Confining the equilibrium size of ¹A₁ in two electrons on charges 1, 1/2, 1, 1 and 1 (trigonal bipyramid)

Two electrons move in the continuum around fixed point charges: X(1) and X(2) are the poles of a trigonal bipyramid with every edge R, and X(3), X(4) and X(5) go round its equator. In atomic units Ĥ = h₁ + h₂ + 1/r₁₂ + C/R, with h = −∇²/2 − 1/r_X(1) − (1/2)/r_X(2) − 1/r_X(3) − 1/r_X(4) − 1/r_X(5). Here C/R is the centres' exact repulsion, so C is 3·(1/2)/1 + 6·1/1 + (1/2)/1.633 ≈ 7.806. The point group is C3v, with X(1) at (0, 0, 0.73)R, X(2) at (0, 0, −0.91)R and X(3) at (0.58, 0, −0.09)R and the others placed by symmetry. E(R) is the lowest level in ¹A₁ (totally symmetric). Where is its minimum, with the shape held fixed?

Bounds are rounded outwards (lower ones down, upper ones up), C is rounded down in the bound for small R, and each chord's constant term comes from its rounded slope. Gaps and the percentage come from the printed numbers, and the gaps are rounded up.

At each size, h is replaced by certified lower bounds on its levels, and 1/r₁₂ by the smaller (Q r₁₂ Q)⁻¹ on a set Q of orbital pairs. That is Bazley's lower bound on E, and it also gives a ρ below the next level. A normalized ψ of K correlated Gaussians gives the upper bound λ, with residual r = (Ĥ − λ)ψ. For a shift c that makes Ĥ + c positive, (Ĥ − E)(Ĥ − ρ)/(Ĥ + c) ≥ 0. This weighted form of Temple's inequality puts E within the gap μ(ρ + c)/(ρ − λ) of λ, for a certified μ ≥ ⟨r|(Ĥ + c)⁻¹|r⟩, rounded up far enough to cover the rounding of λ. An uncertified scan with a small basis locates the well and guides the choice of sizes. At R = 3.5, where ρ = −0.487 and c = 3.07:

K | λ | weighted gap
8 | −0.747 | 0.0134·2.583/0.260 ≤ 0.134
16 | −0.7525 | 0.00343·2.583/0.2655 ≤ 0.0334
32 | −0.75386 | 0.000711·2.583/0.26686 ≤ 0.00689
64 | −0.75412 | 0.000111·2.583/0.26712 ≤ 0.00108
128 | −0.754164 | 1.92×10⁻⁵·2.583/0.267164 ≤ 0.000186

The well's lowest upper bound is U = −0.754164, at R = 3.5. Other sizes, each with its own c, can do with fewer Gaussians where they lie well above that:

R | Bazley | ρ | K | λ | weighted gap | best lower bound L | seconds
1.2 | 0.0133 | 1.369 | 8 | 0.0587 | 0.0119·5.064/1.3103 ≤ 0.0460 | 0.0133 | 7.2
2.5 | −0.7344 | −0.221 | 32 | −0.71774 | 0.000666·2.557/0.49674 ≤ 0.00343 | −0.72117 | 9.5
3.17 | −0.7627 | −0.425 | 128 | −0.751875 | 1.75×10⁻⁵·2.413/0.326875 ≤ 0.000130 | −0.752005 | 59
3.37 | −0.7632 | −0.464 | 128 | −0.753844 | 1.72×10⁻⁵·2.52/0.289844 ≤ 0.000150 | −0.753994 | 59
3.5 | −0.7627 | −0.487 | 128 | −0.754164 | 1.92×10⁻⁵·2.583/0.267164 ≤ 0.000186 | −0.754350 | 62
3.65 | −0.7617 | −0.510 | 128 | −0.753889 | 1.50×10⁻⁵·2.652/0.243889 ≤ 0.000164 | −0.754053 | 54
3.8 | −0.7601 | −0.531 | 128 | −0.753134 | 1.58×10⁻⁵·2.715/0.222134 ≤ 0.000194 | −0.753328 | 47
4.2 | −0.7550 | −0.578 | 128 | −0.750042 | 1.74×10⁻⁵·2.664/0.172042 ≤ 0.000270 | −0.750312 | 51
4.9 | −0.7489 | −0.636 | 128 | −0.745551 | 1.51×10⁻⁵·2.871/0.109551 ≤ 0.000396 | −0.745947 | 47
5.2 | −0.7480 | −0.656 | 128 | −0.745083 | 1.70×10⁻⁵·2.943/0.089083 ≤ 0.000562 | −0.745645 | 52
5.5 | −0.7485 | −0.673 | 128 | −0.745740 | 1.32×10⁻⁵·3.008/0.072740 ≤ 0.000546 | −0.746286 | 50
5.8 | −0.7500 | −0.688 | 128 | −0.747534 | 1.68×10⁻⁵·3.067/0.059534 ≤ 0.000866 | −0.748400 | 48
6.3 | −0.7553 | −0.709 | 128 | −0.752876 | 8.67×10⁻⁶·3.152/0.043876 ≤ 0.000623 | −0.753499 | 45
6.47 | −0.7577 | −0.716 | 128 | −0.755273 | 8.47×10⁻⁶·3.178/0.039273 ≤ 0.000686 | −0.755959 | 53
7.8 | −0.7826 | −0.758 | 32 | −0.7799 | 0.000170·3.342/0.0219 ≤ 0.0260 | −0.7826 | 8.2

Scaling lengths by R turns R²Ĥ into a kinetic energy plus R times a fixed potential, so R²E is concave and lies above its chords. Between sizes a and b, R²(E − U) is therefore at least its own chord less |U|(R − a)(b − R). Give each size with L > U the reach w = R√((L − U)/|U|), rounded down. By Cauchy–Schwarz, E stays above U between two sizes whose reaches add up to more than the step between them:

R | L − U | w | w + next w, against the step
1.2 | 0.767464 | 1.21 | 1.732 > 1.3
2.5 | 0.032994 | 0.522 | 0.691 > 0.67
3.17 | 0.002159 | 0.169 | 0.2195 > 0.2
3.37 | 0.000170 | 0.0505 | —
3.5 | −0.000186 | no reach | —
3.65 | 0.000111 | 0.0442 | 0.1702 > 0.15
3.8 | 0.000836 | 0.126 | 0.426 > 0.4
4.2 | 0.003852 | 0.3 | 0.811 > 0.7
4.9 | 0.008217 | 0.511 | 1.063 > 0.3
5.2 | 0.008519 | 0.552 | 1.114 > 0.3
5.5 | 0.007878 | 0.562 | 1.069 > 0.3
5.8 | 0.005764 | 0.507 | 0.694 > 0.5
6.3 | 0.000665 | 0.187 | —
6.47 | −0.001795 | no reach | —
7.8 | −0.028436 | no reach | —

For small R, uniting the centres and dropping the electrons' repulsion (1s², charge 9/2) gives E ≥ −20.25 + 7.8061/R, which is at least −0.74 up to R = 0.4. Its reach there is 0.0548, and 1.2648 > 0.8 joins it to R = 1.2. Over R ≤ 6.3, then, E is lowest between R = 3.37 and 3.65 (±4.0%), which proves a local minimum. The chords there, rounded down to R²E ≥ 9.006409 − 5.213485R and 9.544496 − 5.367224R, keep E above −0.75448 and −0.75455, so that minimum is in [−0.75455, −0.754164]. E is at least −0.745645 at R = 5.2 and down to −0.7799 or less at 7.8, so a barrier separates the well from the latter size. Scaling a trial function of kinetic energy T from its own size a gives E(R) ≤ T(a/R)² + (λ − T)(a/R). That is weakest between R = 4.2 and 4.9, where T = 0.7151 and 0.7293, and keeps E below −0.742 all the way. So the barrier is between 0.008519 and 0.01255 high. The minimum is at least 0.24545 above separated centres with one 1s electron on a charge 1 and one 1s electron on another charge 1 (−1/2 − 1/2 = −1). Bazley's bounds alone first exceed U at R = 2.5 and 4.9, going outwards.